A renormalized lower bound for a spin-½ chain with XXZ, YY and X terms

Each site n ∈ ℤ has a spin ½, with Pauli matrices Xₙ, Yₙ, Zₙ, and

H = Σₙ [−XₙXₙ₊₁Zₙ₊₂ − YₙYₙ₊₁ − Xₙ].

Bound the ground-state energy per site, e, by consistent marginals that a matrix-product tensor compresses.

Bounds are rounded outwards (lower ones down, upper ones up). Gaps come from the printed numbers.

Take the matrix-product state with A(↑) = [[9, −3], [3, 3]] and A(↓) = [[6, 5], [−5, 3]]. On the entries 11, 12, 22 of a symmetric M, its transfer map M → ΣAMAᵀ is [[117, 6, 34], [−3, 11, 6], [34, −12, 18]], with leading eigenvalue 127.53. Contracting with the left and right fixed points [[0.763, 0.007], [0.007, 0.237]] and [[0.763, −0.007], [−0.007, 0.237]] (shown rounded) gives ⟨XₙXₙ₊₁Zₙ₊₂⟩ = 0.4068, ⟨YₙYₙ₊₁⟩ = 0.5582 and ⟨Xₙ⟩ = 0.6439, so e ≤ −1.6089. Bond dimension χ = 32 gives e ≤ −1.63671. The best product state found has −1.27254, which puts the correlation energy at about 0.36417. Gaps to −1.63671, in brackets below, are fractions of that.

Minimizing the energy over density matrices of a window whose left and right marginals agree gives e ≥ −2.167 on 3 sites (146%), −1.724 on 4 (24%), −1.662 on 5 (6.9%), −1.655 on 6 (5.0%) and −1.648 on 7 (3.1%), the last in 3 s.

Beyond six sites, keep only ω = (1⊗W⊗1)ρ(1⊗W⊗1)ᵀ, of side 4χ², where W sends the inner spins to the product of their matrices: ↑↑ → [[72, −36], [36, 0]], ↑↓ → [[69, 36], [3, 24]], ↓↑ → [[69, −3], [−36, 24]], ↓↓ → [[11, 45], [−45, −16]], and so on. If R and L multiply in one more spin's matrix on the right and on the left, the next length's ω′ ⪰ 0 has tr_right ω′ = (1⊗R)ω(1⊗R)ᵀ and tr_left ω′ = (L⊗1)ω(L⊗1)ᵀ. The true state meets all these conditions whatever the tensor, so each entry below is a lower bound on e. A column ends when it stalls, closes the gap or grows costly.

sites | side of ρ | the tensor above | a χ = 3 tensor with energy −1.6313 | a χ = 4 tensor with energy −1.6350
8 | 256 | −1.6435 (1.9%), 0.3 s | −1.6396 (0.79%), 0.8 s | −1.6389 (0.60%), 5 s
12 | 4096 | −1.6410 (1.2%), 0.5 s | −1.63821 (0.41%), 2 s | −1.63720 (0.13%), 15 s
16 | 65536 | −1.6407 (1.1%), 0.7 s | −1.6381 (0.38%), 3 s | −1.63712 (0.11%), 27 s
24 | 2²⁴ | −1.6406 (1.1%), 1 s | −1.6381 (0.38%), 5 s | −1.63711 (0.11%), 57 s

Compression leaves a gap of 0.00040 at best in this table, 28 times smaller than the 0.01129 of seven full sites. A random χ = 2 tensor gives −1.648 (3.1%) on 12 sites. Altogether −1.63711 ≤ e ≤ −1.63671. The lower bound comes from the table's entry for 24 sites and χ = 4, and the upper from the state with χ = 32, by separate certificates that are not printed.

uncertified mean | optimum on 24 sites, χ = 4 | a trial state of large χ
XₙXₙ₊₁Zₙ₊₂ | 0.4602 | 0.4597
YₙYₙ₊₁ | 0.5153 | 0.5138
Xₙ | 0.6615 | 0.6632